Ising chain, with J₁, J₃, K, L and h

An infinite chain has spins σ = ±1. The energy is the sum over i of w = J₁σᵢ₋₁σᵢ + J₃σᵢ₋₃σᵢ + Kσᵢ₋₂σᵢ₋₁σᵢ + Lσᵢ₋₃σᵢ₋₁σᵢ − hσᵢ. Bound the least energy per site, E₀, over all sequences, for (J₁, J₃, K, L, h) = (1, 6, 6, −7, 6), (−4, 8, 7, −5, 15) and (2, 4, −4, 3, 8).

A sequence is a walk v → v′ on 8 states, the last three symbols, and w(x) is the cost of appending x. For any function u, u(v′) − u(v) telescopes, so E₀ ≥ min [w + u(v′) − u(v)] over all steps. Any cycle's mean cost is an upper bound, and the best u reaches the minimum mean cycle.

For (1, 6, 6, −7, 6), no step is cheaper than appending + to −+−, so E₀ ≥ −1 − 6 − 6 − 7 − 6 = −26. Let fₖ(v) = min [w + fₖ₋₁(v′)], with f₀ = 0, be the least cost of k steps from v.

v | w(+) | w(−) | f₁ | f₂ | f₃ | f₄ | f₅ | f₆
+++ | 0 | 0 | 0 | 0 | −12 | −26 | −36 | −42
++− | 0 | 0 | 0 | −12 | −26 | −36 | −42 | −54
+−+ | −12 | 12 | −12 | −14 | −26 | −28 | −40 | −50
+−− | 12 | −12 | −12 | −26 | −36 | −42 | −54 | −56
−++ | 2 | −2 | −2 | −2 | −14 | −28 | −38 | −44
−+− | −26 | 26 | −26 | −38 | −40 | −52 | −54 | −66
−−+ | −10 | 10 | −10 | −16 | −28 | −30 | −42 | −48
−−− | −14 | 14 | −14 | −24 | −30 | −42 | −44 | −56

Cutting the walk into free pieces of k steps gives E₀ ≥ min fₖ/k = −26, −19, −40/3, −13, −54/5, −11. Karp's algorithm finds the cycle (++−−−+−), which gives E₀ ≤ −8, leaving gaps of 75%, 46%, 22%, 21%, 12%, 13%. Gaps are relative to the full range of the energy per site, from the minimum to the maximum mean cycle, 24. Take u = min [fₖ + 8k] over k = 0 to 6. Then no excess Δ = w + u(v′) − u(v) + 8 is negative:

v | u | Δ(+) | Δ(−)
+++ | 0 | 8 | 2
++− | −6 | 10 | 0
+−+ | −4 | 0 | 2
+−− | −14 | 30 | 0
−++ | 0 | 10 | 0
−+− | −22 | 0 | 42
−−+ | −4 | 2 | 0
−−− | −10 | 0 | 22

Δ vanishes along −+− → +−+ → −++ → ++− → +−− → −−− → −−+ → −+−, which repeats (++−−−+−), so E₀ = (7L + h − J₁ − J₃ − K)/7 = −8. No other cycle ties. A cheapest fault, …(++−−−+−) +− (++−−−+−)…, pays 2 on +−+ → −+−. Now vary L alone. As E₀ is concave, certificates at the crossings and limits (not shown) prove the whole table.

a ground state | E₀ | range
(++−−−+−) | L − 1 | L ≤ −6
(+−) | −7 | −6 ≤ L ≤ 2
(+++−) | (−12 − L)/2 | 2 ≤ L ≤ 10
(+++−+−−) | −1 − L | L ≥ 10

For (−4, 8, 7, −5, 15), no step is cheaper than appending + to −+−, so E₀ ≥ 4 − 8 − 7 − 5 − 15 = −31.

v | w(+) | w(−) | f₁ | f₂ | f₃ | f₄ | f₅
+++ | −9 | 9 | −9 | −18 | −27 | −36 | −45
++− | −5 | 5 | −5 | −28 | −43 | −52 | −65
+−+ | −23 | 23 | −23 | −38 | −47 | −56 | −65
+−− | 9 | −9 | −9 | −26 | −55 | −70 | −79
−++ | −15 | 15 | −15 | −24 | −33 | −42 | −51
−+− | −31 | 31 | −31 | −54 | −69 | −78 | −87
−−+ | −29 | 29 | −29 | −44 | −53 | −62 | −71
−−− | −17 | 17 | −17 | −46 | −61 | −70 | −79

So E₀ ≥ min fₖ/k = −31, −27, −23, −39/2, −87/5. Karp's algorithm finds the cycle (+++−−−), which gives E₀ ≤ −28/3, leaving gaps of 67%, 55%, 42%, 31%, 25%. Gaps are relative to the full range, 97/3. Take u = min [fₖ + (28/3)k] over k = 0 to 5. Then no excess Δ = w + u(v′) − u(v) + 28/3 is negative:

v | u | Δ(+) | Δ(−)
+++ | 0 | 1/3 | 0
++− | −55/3 | 10/3 | 0
+−+ | −58/3 | 0 | 32/3
+−− | −98/3 | 77/3 | 0
−++ | −17/3 | 0 | 35/3
−+− | −41 | 0 | 146/3
−−+ | −76/3 | 0 | 68/3
−−− | −33 | 0 | 79/3

Δ vanishes along −−− → −−+ → −++ → +++ → ++− → +−− → −−−, which repeats (+++−−−), so E₀ = (J₁ − 3J₃)/3 = −28/3. No other cycle ties. A cheapest fault, …(+++−−−) ++++−−− (+++−−−)…, pays 1/3 on +++ → +++. Now vary L alone.

a ground state | E₀ | range
(+) | L − 4 | L ≤ −16/3
(+++−−−) | −28/3 | −16/3 ≤ L ≤ −10/3
(+++−) | (−22 − L)/2 | −10/3 ≤ L ≤ 130/7
(+++−+−−) | (−12 − 7L)/7 | L ≥ 130/7

For (2, 4, −4, 3, 8), no step is cheaper than appending + to −++, so E₀ ≥ 2 − 4 − 4 − 3 − 8 = −17.

v | w(+) | w(−) | f₁ | f₂ | f₃ | f₄ | f₅
+++ | −3 | 3 | −3 | −6 | −9 | −14 | −31
++− | −5 | 5 | −5 | −10 | −17 | −34 | −37
+−+ | 5 | −5 | −5 | −12 | −17 | −24 | −37
+−− | −13 | 13 | −13 | −22 | −39 | −42 | −45
−++ | −17 | 17 | −17 | −20 | −23 | −26 | −31
−+− | −7 | 7 | −7 | −12 | −19 | −32 | −35
−−+ | −9 | 9 | −9 | −26 | −29 | −32 | −35
−−− | −15 | 15 | −15 | −24 | −41 | −44 | −47

So E₀ ≥ min fₖ/k = −17, −13, −41/3, −11, −47/5. Karp's algorithm finds the cycle (+++−−), which gives E₀ ≤ −31/5, leaving gaps of 51%, 32%, 35%, 23%, 15%. Gaps are relative to the full range, 106/5. Take u = min [fₖ + (31/5)k] over k = 0 to 5. Then no excess Δ = w + u(v′) − u(v) + 31/5 is negative:

v | u | Δ(+) | Δ(−)
+++ | 0 | 16/5 | 0
++− | −46/5 | 22/5 | 0
+−+ | −6 | 32/5 | 0
+−− | −102/5 | 0 | 86/5
−++ | −54/5 | 0 | 124/5
−+− | −36/5 | 2/5 | 0
−−+ | −68/5 | 0 | 108/5
−−− | −112/5 | 0 | 106/5

Δ vanishes along +−− → −−+ → −++ → +++ → ++− → +−−, which repeats (+++−−), so E₀ = (J₁ − 3J₃ + K − 3L − h)/5 = −31/5. No other cycle ties. A cheapest fault, …(+++−−) ++++−− (+++−−)…, pays 16/5 on +++ → +++. Now vary K alone.

a ground state | E₀ | range
(+) | 1 + K | K ≤ −8
(+++−−) | (K − 27)/5 | −8 ≤ K ≤ −3
(+−) | −6 | −3 ≤ K ≤ 1
(+++−) | (−11 − K)/2 | 1 ≤ K ≤ 43/3
(++−) | (5 − 3K)/3 | K ≥ 43/3